Six particles with a Yukawa potential in two dimensions: the lowest level of each permutation symmetry

Six particles of equal mass move in the two-dimensional continuum at zero total momentum, with H = Σpᵢ²/2m + Σv(rᵢⱼ) over 15 pairs and v(r) = −exp(−0.2r)/r. Units are ħ = m = 1. Functions of their positions are sorted by Young diagrams, from the symmetric [6] to the antisymmetric [1,1,1,1,1,1]. Bound the bottom E of the spectrum for each diagram. Which orderings follow?

Bounds are rounded outwards (lower ones down, upper ones up). Gaps come from the printed numbers.

Pairs. At zero total momentum H is the sum over pairs of ap² + v with a = 2/6 (Hall–Post), so an even pair is above that operator's lowest even level, and an odd pair above its lowest odd one (0 if there is none). These are at least −2.807 and −0.169. On average, even pairs outnumber odd ones by the diagram's content, Σ(column − row).
Stars. H is also half the sum, over each choice of a central particle, of the others moving independently around it in ap² + v with a = 1/5 (Lévy-Leblond). They must fill its levels as if each column of the diagram were one kind of fermion. Let Fₙ be the sum of the lowest n states; labels such as 1p count the levels within a partial wave. A column of length n then contributes [(6 − n)Fₙ + nFₙ₋₁]/2. The lowest states are at or above −4.804 (1s), −0.381 (2s), −0.378 (1p ×2) and −0.061 (3s).
diagram | content | even, odd pairs | pairs: E ≥
[6] | 15 | 15, 0 | −42.11
[5,1] | 9 | 12, 3 | −34.20
[4,2] | 5 | 10, 5 | −28.92
[4,1,1] | 3 | 9, 6 | −26.28
[3,3] | 3 | 9, 6 | −26.28
[3,2,1] | 0 | 7.5, 7.5 | −22.32
[3,1,1,1] | −3 | 6, 9 | −18.37
[2,2,2] | −3 | 6, 9 | −18.37
[2,2,1,1] | −5 | 5, 10 | −15.73
[2,1,1,1,1] | −9 | 3, 12 | −10.45
[1,1,1,1,1,1] | −15 | 0, 15 | −2.54
Stars beat pairs for none of these; for [1,1,1,1,1,1] they give 3 F₅ ≥ −18.01.

Upper bounds come from one determinant for each column, a product that has exactly that symmetry because the columns fill nested sets of oscillator orbitals, the lowest being exp(−r²/2s), filled in the order x, y, xx, xy, …. With Q quanta, their internal kinetic energy is (Q + 5)/2s, and their potential energy is a sum of Talmi integrals Iₖ, the means of v in the densities r²ᵏ exp(−r²/2s). As v is concave in r², any tangent α + λr² lies above it, and that solvable problem bounds E from the same side (envelope theory). The gap to the best lower bound is relative to the size of the lower bound.
diagram | Q | ⟨V⟩ | s | E ≤ | envelope: E ≤ | gap
[6] | 0 | 15I₀ | 0.0709 | −32.44 | −8.44 | 23%
[5,1] | 1 | 12I₀ + 3I₁ | 0.126 | −20.99 | −5.08 | 39%
[4,2] | 2 | (39/4)I₀ + (9/2)I₁ + (3/4)I₂ | 0.209 | −14.11 | −3.10 | 51%
[4,1,1] | 2 | 9I₀ + 6I₁ | 0.219 | −13.35 | −3.10 | 49%
[3,3] | 3 | (33/4)I₀ + (9/2)I₁ + (9/4)I₂ | 0.323 | −9.88 | −1.86 | 62%
[3,2,1] | 3 | 7I₀ + 7I₁ + I₂ | 0.352 | −8.87 | −1.86 | 60%
[3,1,1,1] | 4 | (23/4)I₀ + (35/4)I₁ − (7/4)I₂ + (9/4)I₃ | 0.516 | −6.36 | −1.05 | 65%
[2,2,2] | 4 | 5I₀ + 8I₁ + 2I₂ | 0.564 | −5.64 | −1.05 | 69%
[2,2,1,1] | 5 | (69/16)I₀ + (153/16)I₁ − (33/16)I₂ + (51/16)I₃ | 0.777 | −4.23 | −0.52 | 73%
[2,1,1,1,1] | 6 | (21/8)I₀ + (93/8)I₁ − (33/8)I₂ + (39/8)I₃ | 1.2 | −2.58 | −0.17 | 75%
[1,1,1,1,1,1] | 8 | 15I₁ − 9I₂ + 9I₃ | 2.93 | −0.70 | – | 72%

What follows. The bounds order 24 of the 55 pairs of diagrams, through chains of these steps: [6] is below [4,2], [4,1,1], [3,3], [3,2,1], [3,1,1,1], [2,2,2] and [2,2,1,1]; [5,1] is below [3,1,1,1], [2,2,2], [2,2,1,1] and [2,1,1,1,1]; [4,2] and [4,1,1] are below [2,1,1,1,1]; [3,3], [3,2,1], [3,1,1,1], [2,2,2], [2,2,1,1] and [2,1,1,1,1] are below [1,1,1,1,1,1].